⁴³Sc in the d3/2–f7/2 shell model with a Gaussian force

⁴³Sc is modelled as five protons and six neutrons outside an inert ³²S core, in the finite basis of the orbits 0d3/2 and 0f7/2 at ε = 0 and 2.9 MeV. They interact only through the force v exp(−r₁₂²/(0.8 b)²), for oscillator orbitals of length b, with v = −48, −32, 16 and 80 MeV in triplet-even, singlet-even, triplet-odd and singlet-odd states. Bound the ground-state energy E, the lowest of 56,365 levels.

Bounds are rounded outwards (lower ones down, upper ones up). Gaps come from the printed numbers.

Diagonal elements of the interaction V, in MeV:
d3/2–d3/2, J = 0…3: −0.90, −0.33, −0.14, −1.68
d3/2–f7/2, J = 2…5: −2.42, −1.13, −0.31, −1.64 (T = 0) and 0.52, 0.05, 0.17, −0.90 (T = 1)
f7/2–f7/2, J = 0…7: −1.26, 0.46, −0.26, −0.19, −0.09, −0.57, −0.02, −1.86
Between J = 0 pairs in d3/2, f7/2, V ≈ [−0.90, −1.48; −1.48, −1.26].

Average over all determinants of protons (d3/2)⁴ (f7/2)¹, neutrons (d3/2)⁴ (f7/2)². Pair counts times means of the unrounded V, isospin 0 then 1, are 10·(−1.2730) + 18·(−0.2658) for d3/2–d3/2, 6·(−1.2756) + 18·(−0.1717) for d3/2–f7/2 and (9/8)·(−0.9467) + 1.875·(−0.1308) for f7/2–f7/2. With Σε = 8.7, this centroid gives E ≤ −20.86.

H is the sum over 55 pairs of V + (ε₁ + ε₂)/10, whose lowest eigenvalues, with their (J, T), are at least −2.270 (0⁺, 1), −2.126 (2⁻, 0), −1.922 (1⁺, 0) and −1.904 (3⁺, 0). So E ≥ 55·(−2.270) ≥ −124.85. By Sasaki's bound one pair state holds at most (11 − 1)/2 = 5 pairs, so filling the multiplets gives E ≥ 15·(−2.270) + 25·(−2.126) + 15·(−1.922) ≥ −116.03.

Minimizing ⟨H⟩ over two-body density matrices that obey necessary conditions gives a lower bound. Coupled to good angular momentum, the matrix has 24 entries, with ⟨T²⟩ ≥ 3/4. D, Q and G require ⟨O†O⟩ ≥ 0 for O = aa, a†a† and a†a, and T1 and T2 require ⟨O†O + OO†⟩ ≥ 0 for a†a†a† and a†a†a, in blocks labelled by the rank, parity and isospin of O. Where a row's optimum clearly violates a block not yet imposed, one is named.
conditions | blocks, largest size | E ≥ | gap | violated eigenvalue | time
D | 16, 2 | −124.83 | 2381% | G(1⁺, 0): −6.7 | 10 ms
DQ | 32, 2 | −119.84 | 2262% | G(1⁺, 0): −4.5 | 30 ms
DG | 40, 2 | −29.85 | 115% | Q(0⁺, 1): −0.12 | 40 ms
DQG | 56, 2 | −29.32 | 102% | T2(7/2⁻, 1/2): −0.094 | 60 ms
+T1 | 89, 7 | −28.97 | 94% | T2(7/2⁻, 1/2): −0.10 | 0.1 s
+T2 | 128, 20 | −27.34 | 55% | – | 0.3 s
From above, Hartree–Fock (0.2 s) gives −22.37 and diagonalization in the better parity sector (28,188 states, 2 s) gives −25.05. So −27.34 ≤ E ≤ −25.05 MeV, with the lower bound from the +T2 row, whose own certificate isn't printed. Gaps to that upper bound are shares of 4.19 MeV, the trial state's gain below the centroid.

In the trial state, the DQG certificate's squares make up its gap of 4.27 MeV (G 91%, D 5%, Q 4%). Of its 24 G blocks, these matter most. Listed, from unrounded values, are the lowest eigenvalue at the DQ optimum, the MeV lost if the block is dropped, its squares' value in the trial state, and the main transitions in its leading square.
block | eigenvalue | loss | value | transitions
(2⁻, 1) | −1.09 | 6.2 | 1.09 | 86% f7/2→d3/2, 14% d3/2→f7/2
(1⁺, 1) | −1.17 | 3.1 | 1.19 | 52% f7/2→f7/2, 48% d3/2→d3/2
(3⁺, 0) | −4.50 | 0.75 | 0.24 | 76% f7/2→f7/2, 24% d3/2→d3/2
(4⁻, 0) | −4.21 | 0.46 | 0.11 | 100% f7/2→d3/2
(5⁻, 0) | −4.21 | 0.45 | 0.27 | 83% f7/2→d3/2, 17% d3/2→f7/2
(5⁺, 0) | −3.94 | 0.37 | 0.26 | 100% f7/2→f7/2
(1⁺, 0) | −4.50 | 0.32 | 0.16 | 97% d3/2→d3/2
(3⁺, 1) | −1.17 | 0.20 | 0.38 | 72% d3/2→d3/2, 28% f7/2→f7/2

The orbits' occupations (uncertified), and the number of pairs in the fullest J = 0 isotriplet, with I the total spin:
optimum | d3/2 | f7/2 | pairs | ⟨I²⟩
DQ | 4.00 | 7.00 | 55.00 | −1127.3
DQG | 7.00 | 4.00 | 3.38 | 0.0
+T1 | 6.96 | 4.04 | 3.45 | 3.5
+T2 | 7.13 | 3.87 | 3.15 | 4.2
Hartree–Fock | 8.00 | 3.00 | 3.00 | 99.8
diagonalization | 7.44 | 3.56 | 2.94 | 15.8

Neighbouring nuclei, with the same H, have these two lower bounds and upper bound:
nucleus | DQG | +T2, proton number fixed exactly | E ≤
⁴¹Sc | −24.54 | −22.08 | −21.09
⁴²Sc | −27.25 | −24.70 | −23.18
⁴³Sc | −29.32 | −26.29 | −25.05
⁴⁴Sc | −31.14 | −27.67 | −26.09
⁴⁵Sc | −32.83 | −28.91 | −27.86
For ⁴³Sc itself, fixing the proton number sharpens the result to E ≥ −26.29 MeV. Removing a neutron from ⁴³Sc changes E by 0.35 to 3.11 MeV. E(⁴²Sc) + E(⁴⁴Sc) − 2E(⁴³Sc) is between −2.27 and 3.31, which leaves its sign open.